The vertical doublet–quartet gap of GaC, by partitioning

GaC has a bond of 2.02 Å, with z pointing from Ga to C. Ĥ is the Coulomb Hamiltonian of 7 electrons (30 more are frozen) in 8 orbitals: 8σ² 9σ² 10σ¹ 4π² of Hartree–Fock (ROHF) in cc-pVTZ, and the 3 virtual combinations closest to the STO-3G space. Its rounded integrals define a finite-basis problem, not the continuum one. Energies are in mEh, with totals counted from E(ROHF) = −1961.034 Eh. The spin-averaged Fock levels are 8σ −719 (71% on C), 9σ −386 (89% on Ga), 10σ −141 (84% on C), 4π −112 (90% on C), 5π 157 (90% on Ga) and 11σ 413 (67% on Ga). Percentages are uncertified weights of orbitals on atoms and, below, of vectors in excitations i → a of the ROHF determinant (only the largest are listed). The active orbitals are then relaxed to minimize the mean energy of the two states below (CASSCF), and keep their names.

Bound G = E(quartet) − E(doublet) between the lowest states of each spin in these orbitals (labels in C₂v), from growing sets of perturbatively selected configurations. Bounds are rounded outwards. Widths are taken from the printed bounds; other table entries, intermediate steps and diagnostics use unrounded values.

As an exception, the bounds on G come from the printed bounds on the two energies. The Ritz bound U is rounded up.

Each set starts from the heaviest configuration in its spin's lowest state, as found by an untimed diagonalization. The kept configurations give a Ritz bound U, with residual r. Replacing Ĥ's block among the others by anything smaller gives a lower bound, as a small Schur complement. Two choices are a flat floor q, and a scaled diagonal U + κ(D − U), with D each configuration's mean energy. The best q and κ are found from that whole block, and proved by Cholesky factorizations. For small r, the scaled bound is usually about U − e₂/κ, where e₂ = Σr²/(D − U) is the second-order correction.

The doublet (588 ²B₁ states) starts from 10σ → 4π. Left outside is a state that is 89% 4π → 10σ, too low for a useful κ. With a residual norm of 257.46 and q = 28, the flat bound is 89.62 − √(61.62² + 257.46²) ≈ −175.2.
kept | ms | U | ‖r‖ | q | flat bound | e₂ | κ | scaled bound | state that limits κ
1 | 27 | 151.3 | 257 | 28 | −175.2 | – | – | – | 89% 4π → 10σ
9 | 51 | 71.9 | 212 | 155 | −153.3 | 57.2 | 0.19 | −125.3 | 37% 9σ → 5π
18 | 47 | 45.2 | 205 | 193 | −128.0 | 44.1 | 0.27 | −93.0 | 21% 9σ → 5π
61 | 50 | 18.4 | 154 | 214 | −201.0 | 20.7 | 0.43 | −65.4 | 47% 10σ → 5π
121 | 59 | 5.5 | 114 | 219 | −184.6 | 9.85 | 0.46 | −46.7 | 44% 10σ → 5π
265 | 100 | −4.3 | 49.9 | 322 | −38.7 | 1.45 | 0.63 | −6.9 | 26% 10σ → 5π
With 121 kept, the scaled bound is 41 under the uncertified −5.929, and the flat one 180. Plain U − e₂ is no bound: with 9 kept it gives 14.7, above that −5.929.

The quartet (352 ⁴A₂ states) starts from ROHF's occupations. Its largest second-order terms are 10.6 (9σ² → 5π²), 5.63 (8σ 4π → 5π 11σ) and 5.39 (9σ 4π → 10σ 5π). With a residual norm of 203.02 and q = 71, the flat bound is 38.55 − √(32.45² + 203.02²) ≈ −167.1.
kept | ms | U | ‖r‖ | q | flat bound | e₂ | κ | scaled bound | state that limits κ
1 | 15 | 6.2 | 203 | 71 | −167.1 | 52.2 | 0.18 | −133.9 | 43% 9σ → 10σ
4 | 15 | −4.6 | 187 | 144 | −132.0 | 40.5 | 0.37 | −89.7 | 44% 9σ → 10σ
16 | 14 | −17.4 | 170 | 174 | −131.8 | 29.6 | 0.43 | −86.7 | 56% 9σ → 10σ
35 | 15 | −32.8 | 121 | 263 | −81.9 | 14.7 | 0.57 | −59.2 | 35% 9σ 10σ → 4π 5π
78 | 18 | −45.0 | 68.2 | 403 | −57.9 | 3.39 | 0.64 | −51.0 | 17% 9σ 10σ → 5π²
159 | 30 | −47.8 | 37.2 | 418 | −51.2 | 0.921 | 0.67 | −49.3 | 22% 8σ 9σ 4π → 5π³
With 78 kept, the scaled bound is 2.2 under the uncertified −48.762, and the flat one 9.1. Plain U − e₂ is no bound: with 1 kept it gives −46.0, above that −48.762. Ignoring the signs outside the kept 78, as Gershgorin's discs do, would cut κ from 0.64 to −0.003.

Factorizations show that no other symmetry of either spin in this space falls below its bound. Row by row, with the better lower bound, G lies in [−285.2, 181.4], [−161.6, 120.7], [−131.9, 75.6], [−77.6, 32.6], [−56.5, 1.7] and [−45.0, −40.9]. The last is [−1.23, −1.11] eV, with a width of 9.6% of the uncertified |G| = 42.83 mEh. In this space the quartet is lower, as row 6 is the first to show.

Varying Ga–C, with new orbitals and about 45% kept:
Ga–C | doublet | energy | quartet | energy | G
1.80 Å | ²B₁, 46% 10σ → 4π | [−7.7, −5.8] | ⁴A₂, 88% ROHF's occupations | [−32.4, −30.9] | [−26.6, −23.2]
2.02 Å | ²B₁, 47% 10σ → 4π | [−6.9, −4.3] | ⁴A₂, 88% ROHF's occupations | [−49.3, −47.8] | [−45.0, −40.9]
2.40 Å | ²B₁, 86% 4π → 10σ | [9.1, 10.4] | ⁴A₂, 89% ROHF's occupations | [−32.1, −30.5] | [−42.5, −39.6]
2.70 Å | ²B₁, 86% 4π → 10σ | [21.7, 22.8] | ⁴A₂, 87% ROHF's occupations | [−9.4, −8.0] | [−32.2, −29.7]
3.20 Å | ²B₁, 68% 4π → 10σ | [39.21, 39.72] | ⁴A₂, 83% ROHF's occupations | [23.35, 24.13] | [−16.37, −15.08]